Choosing moments to bound the energy of an eight-site piece of the triangular lattice in the extended Hubbard model

The sites, with one orbital each, lie on a triangular grid:

   1
 2   3   4   5
       6   7
         8

The 12 nearest-neighbour bonds are 1–2–3–4–5, 6–7–8, 1–3, 3–6, 4–6, 4–7, 5–7 and 6–8. The Hamiltonian is H = −t Σ hᵢⱼ + U Σ nᵢ↑nᵢ↓ + V Σ (nᵢ − 1)(nⱼ − 1), where hᵢⱼ = Σσ (c†ᵢσ cⱼσ + h.c.) hops along a bond. Here t = 1, U = 2 and V = 0.5 on the bonds, so energies are in units of t.

E₀ is the lowest energy of this finite lattice model with eight electrons. Which of 10 families of constraints raise a lower bound on it most?

Bounds are rounded outwards (lower ones down, upper ones up), and in the table of candidates, shares between 1.5% and 2% are rounded down. Unless stated otherwise, gaps and percentages come from the printed numbers.

The one-electron levels are −3.338, −1.885, −0.618, 0, 1, 1.378, 1.618 and 1.845, so eight free electrons close a shell below a gap of 1.000, at a total of −11.68. With the interaction, the best determinant found gives E₀ ≤ −8.44861, and a Lanczos vector of spin 0 over 4900 determinants gives E₀ ≤ −8.77723. Their difference, 0.32862, serves as the correlation energy.

A ground state makes the matrix ⟨A†B⟩ positive semidefinite for A, B in any list of operators, and has ⟨A†(Σnᵢ − 8)⟩ = 0, so the least ⟨H⟩ under these conditions is a lower bound. The first list has 1, cᵢσ, nᵢ, nᵢ↑nᵢ↓, cᵢ↑cᵢ↓, the spins Sᵢ and their adjoints. Averaging over spin rotations and the four permutations of the sites that preserve H leaves 105 unknown moments, and the bound is −11.36348. No state has the optimal moments found. They make site 7 empty, single and double with probabilities p₀ = 0.000, p₁ = 1.000 and p₂ = 0.000, for which Cauchy–Schwarz limits √(⟨h₄₇⟩² + ⟨h₅₇⟩² + ⟨h₆₇⟩² + ⟨h₇₈⟩²) to √(8p₁)(√p₀ + √p₂) = 0.00, yet they have √(0.522² + 1.190² + 0.522² + 1.190²) = 1.84.

At site 3 the equations of motion are
  [c₃↑, H] = −c₁↑ − c₂↑ − c₄↑ − c₆↑ + 2n₃↓c₃↑ + φc₃↑,
  [n₃↓c₃↑, H] = 2n₃↓c₃↑ + φn₃↓c₃↑ − (n₃↓c₁↑ − S⁻₃c₁↓ + c†₁↓c₃↑c₃↓) − (n₃↓c₂↑ − S⁻₃c₂↓ + c†₂↓c₃↑c₃↓) − (n₃↓c₄↑ − S⁻₃c₄↓ + c†₄↓c₃↑c₃↓) − (n₃↓c₆↑ − S⁻₃c₆↓ + c†₆↓c₃↑c₃↓),
where φ = 0.5(n₁ − 1) + 0.5(n₂ − 1) + 0.5(n₄ − 1) + 0.5(n₆ − 1) is the potential of the other sites.
They suggest some of these 10 candidates, each taken together with adjoints, spin-rotated images and i ↔ j:
- Hubbard operators: nᵢ↓cᵢ↑ on the 8 sites
- bond hops: c†ᵢσ cⱼσ′ on the 12 bonds
- bond pairs: cᵢσ cⱼσ′ on the 12 bonds
- spin-dressed electrons: Sᶻᵢcⱼ↑ + S⁻ᵢcⱼ↓ on the 12 bonds
- pair-dressed holes: c†ⱼ↓cᵢ↑cᵢ↓ on the 12 bonds
- exchange operators: Sᵢ·Sⱼ on the 12 bonds
- spin twists: Sᵢ×Sⱼ on the 12 bonds
- distant spin dressings: Sᶻᵢcₖ↑ + S⁻ᵢcₖ↓ on the 10 pairs i, k two bonds apart
- distant pair dressings: c†ₖ↓cᵢ↑cᵢ↓ on the 10 pairs i, k two bonds apart
- three-site operators: the spin-½ parts of c†cc, one factor per site, on the 18 connected triples

Each round tries every candidate left. The table gives the share of the remaining gap that it closes, and the best is kept. A row ends when its family is kept. We stop after six rounds. Figures for sets whose bounds aren't printed use unrounded values.

candidate | round 1 | round 2 | round 3 | round 4 | round 5 | round 6
Hubbard operators | 72% | 21% | 56%
bond hops | 88%
bond pairs | 70% | 32% | 37% | 23% | 28% | 2%
spin-dressed electrons | 0% | 16% | 43% | 63%
pair-dressed holes | 38% | 16% | 49% | 58% | 48%
exchange operators | 0% | 4% | 2% | 4% | 4% | 5%
spin twists | 0% | 0.3% | <0.1% | 0% | 1.9% | 0%
distant spin dressings | 0% | 1.7% | 5% | 29% | 17% | 12%
distant pair dressings | 9% | 0% | 10% | 25% | 16% | 12%
three-site operators | 0.3% | 35%

round | added | moments | largest block | seconds for the kept set | E₀ ≥ | gap/correlation energy
1 | bond hops | 293 | 22 | 0.2 | −9.08821 | 95%
2 | three-site operators | 1379 | 53 | 3.0 | −8.98041 | 62%
3 | Hubbard operators | 1607 | 58 | 3.5 | −8.86567 | 27%
4 | spin-dressed electrons | 2065 | 70 | 8.3 | −8.80965 | 9.9%
5 | pair-dressed holes | 2392 | 82 | 13 | −8.79425 | 5.2%
6 | distant pair dressings | 2788 | 91 | 16 | −8.79214 | 4.5%

The three-site operators work together with the bond hops: they raise the bound by 0.009 in round 1, but by 0.10780 in round 2. Once the bond hops are in, the gain from Hubbard operators falls from 1.852 to 0.066. Leaving one family out of the final set multiplies its gap by 9.7 (bond hops), 6.8 (three-site operators), 2.5 (Hubbard operators), 2.1 (spin-dressed electrons), 1.84 (pair-dressed holes) and 1.14 (distant pair dressings).

Here are some uncertified moments of the optima found, beside the symmetry-averaged trial state's. Some spin correlations are left out.

moment | round 1 | round 2 | round 6 | trial state
⟨n₁⟩ | 0.927 | 0.915 | 0.902 | 0.902
⟨n₃⟩ | 0.990 | 1.004 | 1.020 | 1.021
⟨n₄⟩ | 0.995 | 0.991 | 0.986 | 0.985
⟨n₅⟩ | 1.123 | 1.132 | 1.143 | 1.143
⟨n₇⟩ | 0.920 | 0.919 | 0.919 | 0.919
⟨n₁↑n₁↓⟩ | 0.125 | 0.124 | 0.135 | 0.136
⟨n₃↑n₃↓⟩ | 0.178 | 0.188 | 0.221 | 0.224
⟨n₄↑n₄↓⟩ | 0.164 | 0.168 | 0.203 | 0.207
⟨n₅↑n₅↓⟩ | 0.233 | 0.238 | 0.272 | 0.273
⟨n₇↑n₇↓⟩ | 0.139 | 0.140 | 0.171 | 0.175
⟨h₁₂⟩ | 1.539 | 1.597 | 1.695 | 1.702
⟨h₁₃⟩ | 0.709 | 0.678 | 0.627 | 0.623
⟨h₃₄⟩ | 1.045 | 1.047 | 1.081 | 1.086
⟨h₄₅⟩ | 1.051 | 1.035 | 1.062 | 1.066
⟨h₄₆⟩ | 0.716 | 0.719 | 0.722 | 0.722
⟨S₁·S₂⟩ | – | – | −0.402 | −0.403
⟨S₁·S₃⟩ | – | – | −0.037 | −0.036
⟨S₃·S₄⟩ | – | – | −0.143 | −0.142
⟨S₄·S₅⟩ | – | – | −0.139 | −0.138

The mean occupations per one-electron orbital, each rounded on its own, are:

level | round 1 | round 2 | round 6 | trial state
−3.338 | 1.961 | 1.970 | 1.987 | 1.990
−1.885 | 1.972 | 1.973 | 1.968 | 1.968
−0.618 | 1.950 | 1.934 | 1.957 | 1.959
0.000 | 1.891 | 1.871 | 1.918 | 1.924
1.000 | 0.158 | 0.117 | 0.054 | 0.051
1.378 | 0.056 | 0.063 | 0.048 | 0.045
1.618 | 0.006 | 0.045 | 0.038 | 0.035
1.845 | 0.007 | 0.026 | 0.029 | 0.028

With the multipliers checked in interval arithmetic, the families kept give −8.79214 ≤ E₀ ≤ −8.77723. For other values of V, here is the bracket with the first list and Hubbard operators, and the share of it that one more family closes.

V | 0 | 0.25 | 1 | 2
E₀ ≤ | −8.131 | −8.442 | −9.524 | −11.381
E₀ ≥ | −8.562 | −9.015 | −10.673 | −13.756
bond hops | 31% | 54% | 80% | 73%
bond pairs | 6% | 29% | 30% | 28%
spin-dressed electrons | 75% | 41% | 3% | 3%
pair-dressed holes | 19% | 12% | 1% | 2%
exchange operators | 0% | 0% | 0% | 0%
spin twists | 0% | 0% | 0% | 0%
distant spin dressings | 28% | 16% | 1% | 0.2%
distant pair dressings | 6% | 10% | 2% | 2%
three-site operators | 36% | 23% | 9% | 12%